Free energy of a sixteen-vertex model on the square lattice

Each edge of the infinite square lattice is empty (0) or carries a bond (1). A vertex has Boltzmann weight 1 with no bond, two bonds in line, two bonds at a right angle or four bonds; 2 with three bonds; and is otherwise forbidden. Bound κ = lim Z^(1/N), where Z sums these weights on a rectangle of N vertices, with the outgoing edges free. The free energy per vertex is −kT ln κ.

Bounds are rounded outwards (lower ones down, upper ones up). Gaps and percentages come from the printed numbers.

Let λₙ and μₙ be the growth factors of Z per row on an open strip and on a cylinder, with rows of n vertices. Building Z column by column instead uses a matrix S that is symmetric, because the weights are mirror symmetric. Rayleigh's principle for S, with half of a strip as trial vector, gives κ^(n−m) ≥ λₙ/λₘ for even m < n, and tr Sⁿ gives κⁿ ≤ μₙ for even n (Calkin–Wilf).

Each growth factor is the top eigenvalue of a transfer matrix T, in which a row stands for the n edges that lead to the next. Rows equivalent under spatial symmetry form one class. Entry (i, j) sums the weights of all rows of class j that can follow one of class i. Rows that are forbidden, or that nothing can follow, are left out.

With no vertices a row is one free edge, so λ₀ = 2.
Strip of 1, on 0, 1: T = [2 4; 4 6], so λ₁ = 4 + 2√5 ≈ 8.4721.
Strip of 2, on 00, 01, 11: T = [2 8 10; 4 16 12; 10 24 18] has the characteristic factor x³ − 36x² − 64x + 256, so λ₂ ≈ 37.524.
Cylinder of 2, joined both ways round, on 00, 01, 11: T = [2 4 6; 2 8 6; 6 12 10] has the characteristic factor x³ − 20x² + 64, so μ₂ ≈ 19.837.
Strip of 3, on 000, 001, 010, 011, 101, 111: T = [2 8 4 20 10 24; 4 16 10 36 12 30; 4 20 6 24 24 22; 10 36 12 40 30 36; 10 24 24 60 18 36; 24 60 22 72 36 54] maps (12, 18, 16, 26, 27, 41) to (2006, 2986, 2678, 4286, 4458, 6778), so 4286/26 ≤ λ₃ ≤ 2678/16. Numerically, λ₃ ≈ 165.40.
Cylinder of 3, on 000, 001, 011, 111: T = [2 6 18 14; 2 14 26 14; 6 26 38 18; 14 42 54 26] has the characteristic factor x³ − 80x² − 512x + 3072, so μ₃ ≈ 85.564.
Strip of 4, on 0000, 0001, 0010, 0011, 0101, 0110, 0111, 1001, 1011, 1111: T = [2 8 8 20 20 10 48 10 48 58; 4 16 20 36 36 24 88 12 60 72; 4 20 16 36 36 12 52 24 80 56; 10 36 36 76 52 22 92 30 108 90; 10 36 36 52 76 30 92 30 108 66; 10 48 24 44 60 18 72 58 112 74; 24 88 52 92 92 36 128 72 156 108; 10 24 48 60 60 58 144 18 72 90; 24 60 80 108 108 56 156 36 144 108; 58 144 112 180 132 74 216 90 216 162] maps (12, 18, 16, 26, 24, 24, 37, 27, 38, 59) to (8828, 13140, 11668, 18724, 17452, 17236, 27148, 19572, 27980, 42892), so 17236/24 ≤ λ₄ ≤ 27980/38. Numerically, λ₄ ≈ 729.43.
Cylinder of 4, on 0000, 0001, 0011, 0101, 0111, 1111: T = [2 8 24 12 56 34; 2 20 40 20 76 34; 6 40 72 28 104 46; 6 40 56 44 104 30; 14 76 104 52 148 54; 34 136 184 60 216 82] maps (10, 13, 19, 17, 27, 42) to (3724, 4860, 7164, 6460, 10252, 15900), so 3724/10 ≤ μ₄ ≤ 6460/17. Numerically, μ₄ ≈ 378.33.

Each eigenvalue lies between a Rayleigh quotient and the largest ratio (Tv)ᵢ/vᵢ of a positive vector (Collatz–Wielandt), and what follows uses those enclosures unrounded, or the exact values. The table takes the best m, and gives the least gap so far in ln κ over the estimated entropy, Δ ≈ 1.08 per vertex.
n | m | κ ≥ | κ ≤ | gap/Δ | time
1 | 0 | 4.2360 | – | – | <0.01 s
2 | 0 | 4.3314 | 4.4540 | 2.6% | <0.01 s
3 | 2 | 4.4078 | – | 0.97% | <0.01 s
4 | 2 | 4.4089 | 4.4103 | 0.029% | <0.01 s
5 | 4 | 4.40988 | – | 0.0088% | <0.01 s
6 | 4 | 4.409898 | 4.409915 | 0.00036% | <0.01 s
7 | 6 | 4.4099086 | – | 0.00013% | <0.01 s
8 | 6 | 4.40990884 | 4.40990906 | 4.6×10⁻⁶% | <0.01 s
9 | 8 | 4.409908962 | – | 2.1×10⁻⁶% | <0.01 s
10 | 8 | 4.4099089644 | 4.4099089675 | 6.5×10⁻⁸% | 0.01 s

Parity matters here: λ₂/λ₁ = 4.429 exceeds κ and μ₃^(1/3) = 4.4065 is below κ. In ln κ, the row n = 4 lies 0.021% of Δ below the best lower bound and 0.0082% above the best upper one, whereas the naive λ₄^(1/4) = 5.197 lies 15% above the upper.

Altogether 1.48385404625 ≤ ln κ ≤ 1.48385404696. Averaging each vertex weight independently, like Pauling, gives κ ≈ 4 × 16/16 = 4.0000, whose logarithm lies 9.0% of Δ below the lower bound.